Partition function of an Ising spin glass on a bipyramid over a 6-gon

Spins σ = ±1 on sites a to h have H = −ΣJσσ′ over 18 bonds.
J = 1: ab, ac, ae, af, ag, bh, cd, ch, ef, eh, fg, fh, gh
J = −1: ad, bc, bg, de, dh
Bound ln Z at kT = 3.

Bounds are rounded outwards (lower ones down, upper ones up), and the gaps between them come from the printed numbers.

As a trial state, keep only the tree ac, ae, af, ag, bh, de, eh. Correlations multiply along it, with t = tanh(1/3) = 0.32151, so the other bonds' J⟨σσ⟩ are: ab via eh, t³; ad via e, t²; bc via hea, −t⁴; bg via hea, −t⁴; cd via ae, −t³; ch via ae, t³; dh via e, t²; ef via a, t²; fg via a, t²; fh via ae, t³; gh via ae, t³. Gibbs–Bogoliubov adds (4t² + 3t³ − 2t⁴)/T to 8 ln 2 + 7 ln cosh(1/3), so ln Z ≥ 6.091. Retuning the tree's correlations gives 6.386, with ae moving most, to 0.83.

If a random tree contains each bond with probability ρ, then H is the mean of tree models with couplings J/ρ, and convexity bounds ln Z from above. With the three trees
ab, ac, af, bg, dh, eh, fh
ae, ag, bc, cd, ch, de, ef
ab, ad, bc, bh, de, fg, gh
equally likely, ln Z ≤ 8 ln 2 + 2 ln cosh(1/2) + 5 ln cosh(1) ≤ 7.955. Over all 8,100 spanning trees, ρ is the effective resistance: 67/180 on ab, ac, ad, ae, af, ag, bh, ch, dh, eh, fh, gh; 19/45 on bc, bg, cd, de, ef, fg. That gives 7.858.

Any n sites can hold Σρ ≤ n − 1, and within that limit the best ρ evens out |J|/ρ. The densest part is the whole graph, with Σ|J| = 18 for seven tree bonds. So ln Z ≤ 8 ln 2 + 7 ln cosh(6/7) ≤ 7.853, whatever the signs.

Splitting Z by the relative signs of some spins merges them into one, which feels the sum of their fields. Each line bounds one branch's ln Z with its own best ρ, after any constant ΣJσσ′/T among the merged spins.
b = c: field 2a + d − g + 2h; −1/3 + 7 ln 2 + 6 ln cosh(17/18) ≤ 6.8716
b = −c: field −d − g; 1/3 + 7 ln 2 + 5 ln cosh(11/15) + ln cosh(2/3) ≤ 6.6317
b = c = a: field e + f + 2h; 1/3 + 6 ln 2 + 3 ln cosh(7/9) + 2 ln cosh(2/3) ≤ 5.7356
b = c = −a: field 2d − e − f − 2g + 2h; −1 + 6 ln 2 + 5 ln cosh(1) ≤ 5.3278
b = −c = a: field −2d + e + f; 1/3 + 6 ln 2 + 4 ln cosh(3/4) + ln cosh(2/3) ≤ 5.7328
b = −c = −a: field −e − f − 2g; 1/3 + 6 ln 2 + 4 ln cosh(3/4) + ln cosh(2/3) ≤ 5.7328
b = c = a = h: field −d + 2e + 2f + g; 1 + 5 ln 2 + 2 ln cosh(5/6) + 2 ln cosh(2/3) ≤ 5.5071
b = c = a = −h: field d − g; −1/3 + 5 ln 2 + 4 ln cosh(5/12) ≤ 3.4701
b = c = −a = h: field d − g; −1/3 + 5 ln 2 + 4 ln cosh(5/12) ≤ 3.4701
b = c = −a = −h: field 3d − 2e − 2f − 3g; −5/3 + 5 ln 2 + 4 ln cosh(13/12) ≤ 3.7937
b = −c = a = h: field −3d + 2e + 2f + g; 1/3 + 5 ln 2 + 3 ln cosh(1) + ln cosh(2/3) ≤ 5.3079
b = −c = a = −h: field −d − g; 1/3 + 5 ln 2 + 4 ln cosh(5/12) ≤ 4.1367
b = −c = −a = h: field −d − g; 1/3 + 5 ln 2 + 4 ln cosh(5/12) ≤ 4.1367
b = −c = −a = −h: field d − 2e − 2f − 3g; 1/3 + 5 ln 2 + 3 ln cosh(1) + ln cosh(2/3) ≤ 5.3079
The table sums Z over these branches and those of further splits, giving each its own retuned tree for the lower bound. The spins are picked greedily for the upper bound, in an untimed search. Gaps are relative to ln Z − 8 ln 2, which by enumeration is 1.139.
spins merged | ln Z ≥ | ln Z ≤ | gap | time
bc | 6.397 | 7.452 | 93% | 0.08 s
bca | 6.529 | 7.033 | 44% | 0.2 s
bcah | 6.642 | 6.785 | 13% | 0.2 s
bcahe | 6.663 | 6.724 | 5.4% | 0.3 s

Of twelve rings of 3 bonds, abc, abg, acd, bch, bgh and cdh are frustrated; of 27 rings of 4 bonds, abgf, acde, bgfh and cdeh are frustrated. Enumeration gives the levels −12 (×6), −8 (×10), −4 (×50), 0 (×124), … and ln Z = 6.684. Bethe's choice ρ = 1 gives 6.527, which the bounds already show to be too low. At other temperatures, without branching, ln Z is bounded as follows.
T | tree ≥ | exact | reweighted ≤
12 | 5.57 | 5.61 | 5.71
6 | 5.67 | 5.81 | 6.17
3/2 | 9.74 | 9.94 | 12.92
3/4 | 17.49 | 17.80 | 24.71